Bose–Hubbard model on the trellis lattice at fixed chemical potential: moment bootstrap

Each site of the infinite trellis lattice (the 3.3.3.4.4 tiling, of ladders joined by zigzag bonds) holds any number of bosons, n = b†b. A site has 2 leg bonds, 1 rung bond and 2 zigzag bonds.
H = −Σ_leg (b_i†b_j + h.c.) − ½ Σ_rung (b_i†b_j + h.c.) − Σ_zigzag (b_i†b_j + h.c.) + 6 Σ n_i(n_i − 1) − 16 Σ n_i.
Bound e, the lowest energy per site over all particle numbers.

Bounds and proved ranges are rounded outwards (lower ends down, upper ends up). Gaps come from the rounded bounds.

For a first lower bound, dropping (b_i − b_j)†(b_i − b_j) ≥ 0 from every bond leaves 6n(n − 1) − (41/2)n on each site. For n = 0, 1, 2, … this convex function starts 0, −41/2, −29, −51/2, −10, so e ≥ −29.

Trial states give the upper bounds −23.76 from a mean-field product with ⟨n⟩ = 2.07 and |⟨b⟩| = 1.26; −23.88 from a product of clusters of 4 sites.

The bootstrap works with the moments of a large periodic lattice's ground state, which stays a ground state when averaged over the space group, complex conjugation and the global phase. Let 1 be a neighbour of site 0 across a leg bond, 2 be a neighbour across a rung bond and 3 be a neighbour across a zigzag bond, and average over the choices. Then
e = −16⟨n⟩ + 6⟨b†²b²⟩ − 2⟨b₀†b₁⟩ − ½⟨b₀†b₂⟩ − 2⟨b₀†b₃⟩.
Minimizing this under constraints that the ground state obeys gives a lower bound. For any operators O, the matrix ⟨O†O′⟩ is positive (positivity), and ⟨[H, O]⟩ = 0 (stationarity). As no O can lower the energy, the matrix G(O, O′) = ½⟨O†[H, O′] + O′†[H, O]⟩ is positive too (stability). For example,
G(b, b) = 16⟨n⟩ − 12⟨b†²b²⟩ + 2⟨b₀†b₁⟩ + ½⟨b₀†b₂⟩ + 2⟨b₀†b₃⟩
G(b†, b†) = −16 + 8⟨n⟩ + 12⟨b†²b²⟩ − 2⟨b₀†b₁⟩ − ½⟨b₀†b₂⟩ − 2⟨b₀†b₃⟩
G(n, n) = 2⟨b₀†b₁⟩ + ½⟨b₀†b₂⟩ + 2⟨b₀†b₃⟩
G(b², b²) = 20⟨b†²b²⟩ − 24⟨b†³b³⟩ + 4⟨b₀†²b₀b₁⟩ + ⟨b₀†²b₀b₂⟩ + 4⟨b₀†²b₀b₃⟩
G(b†b², b†b²) = 4⟨b†²b²⟩ − 20⟨b†³b³⟩ − 12⟨b†⁴b⁴⟩ + 4⟨b₀†²b₀b₁⟩ + ⟨b₀†²b₀b₂⟩ + 4⟨b₀†²b₀b₃⟩ + 2⟨b₀†³b₀²b₁⟩ + ½⟨b₀†³b₀²b₂⟩ + 2⟨b₀†³b₀²b₃⟩
G(b†², b†²) = −40 + 64⟨n⟩ + 124⟨b†²b²⟩ + 24⟨b†³b³⟩ − 8⟨b₀†b₁⟩ − 2⟨b₀†b₂⟩ − 8⟨b₀†b₃⟩ − 4⟨b₀†²b₀b₁⟩ − ⟨b₀†²b₀b₂⟩ − 4⟨b₀†²b₀b₃⟩
G(b, b†b²) = 4⟨b†²b²⟩ − 12⟨b†³b³⟩ + 2⟨b₀†²b₀b₁⟩ + ½⟨b₀†²b₀b₂⟩ + 2⟨b₀†²b₀b₃⟩

The first rung is positivity for the operators 1, b₀², b₀³, and b, b† and n on site 0 and its 5 neighbours. Later rungs add stationarity and stability, which grow with the moments in use, and these groups of operators with their adjoints (not counting any that the first rung has):
hops (10 operators): b_i†b_j, n_j on bonds at site 0
far (20 operators): b within two steps
cubics (52 operators): b_i, n_i b_i, n_i b_j, b_i†b_j² on the hops' bonds
pairs (21 operators): b_i², b_i b_j there
quartics (31 operators): b_i†²b_i², b_i†²b_i b_j, n_i n_j there
integers: ⟨O†(n₀ − m)(n₀ − m − 1)O′⟩ is positive, for m = 0…3 and O of degree 2 or less
Each dual certificate is checked in interval arithmetic. Its residual is controlled by a priori bounds ⟨b†ᵏbᵏ⟩ ≤ 2.8, 4.7, 6.1, 5.7, … for k = 1, 2, …, which follow from G(bᵏ, bᵏ) ≥ 0.

Each row keeps the earlier constraints. Where there was a choice, the first column shows the gap that each candidate would leave, and the best was taken. Gaps to −23.88 are relative to the size of the best trial state's hopping energy, which is 7.16.
gap if added | added | moments | largest matrix | e ≥ | gap | seconds (other candidates excluded)
– | first rung | 17 | 7 | −29.27 | 75% | 0.03
– | stationarity and stability | 32 | 7 | −29.27 | 75% | 0.04
hops 15%, far 75%, cubics 24%, pairs 75%, quartics 45%, integers 72% | hops | 204 | 17 | −24.96 | 15% | 0.1
far 15%, cubics 11%, pairs 12%, quartics 8.8%, integers 15% | quartics | 500 | 48 | −24.51 | 8.8% | 0.6
far 8.8%, cubics 7.7%, pairs 8.8%, integers 8.5% | cubics | 1339 | 48 | −24.43 | 7.7% | 5
far 6.3%, pairs 7.7%, integers 7.7% | far | 1755 | 48 | −24.33 | 6.3% | 9
pairs 6.1%, integers 6.1% | integers | 1755 | 48 | −24.32 | 6.1% | 10
– | pairs | 1755 | 48 | −24.32 | 6.1% | 11
The last rung has 185 stationarity equations. Its gap is 13% without stability, 11%* without quartics, 8.7% without hops, 8.5% without cubics, 7.5% without far, 6.4% without stationarity and still 6.1% without integers or without pairs. An asterisk means that the solver stalled short of the optimum, and the entry is the best that was certified with those constraints or some of them.

Some optimal moments of the first and last rungs follow. They are uncertified, and quantities at an optimum use their unrounded values. Extremizing a moment on the last rung, with the energy held below the best trial state's, proves a range for it. A dash marks a first-rung moment that isn't in e, or a range that wasn't calculated.
moment | first rung | last rung | proved range
⟨n⟩ | 2.21 | 2.08 | 1.94 to 2.21
⟨b†²b²⟩ | 2.67 | 2.72 | 2.26 to 3.12
⟨b₀†b₁⟩ | 2.21 | 1.63 | 1.29 to 1.76
⟨b₀†b₂⟩ | 2.208 | 1.555 | –
⟨b₀†b₃⟩ | 2.208 | 1.633 | –
⟨n₀n₁⟩ | – | 4.255 | –
⟨b†³b³⟩ | – | 1.767 | –
At the last optimum, G(b, b†b²)² ≤ G(b, b) G(b†b², b†b²) reads 1.97² ≤ 7.99 × 4.67. The bounds leave open whether the density is exactly 2. In all, −24.32 ≤ e ≤ −23.88. Fitted to the last rung's moments, the operator A ≈ b₀ + 1.76n₀b₀ − 0.64 Σ_leg b_j − 0.52 Σ_rung b_j − 0.43 Σ_zigzag b_j + 0.17n₀ Σ_leg b_j + 0.13n₀ Σ_rung b_j + 0.12n₀ Σ_zigzag b_j − 0.53 Σ_leg n_j b_j + 0.55 Σ_rung n_j b_j − 0.55 Σ_zigzag n_j b_j has ⟨A†A⟩ = 0.031 before rounding, against 2.1 for its first term alone, so its square is a nearly tight constraint.

With stationarity, stability, hops, quartics and cubics added, at other chemical potentials:
coefficient of Σ n | e ≥ | trial state's e | ⟨n⟩
−10 | −13.47 | −12.97 | 1.36 to 1.75
−13 | −18.57 | −18.03 | 1.63 to 2.00
−19 | −31.07 | −30.48 | 2.15 to 2.50
−22 | −38.47 | −37.86 | 2.41 to 2.75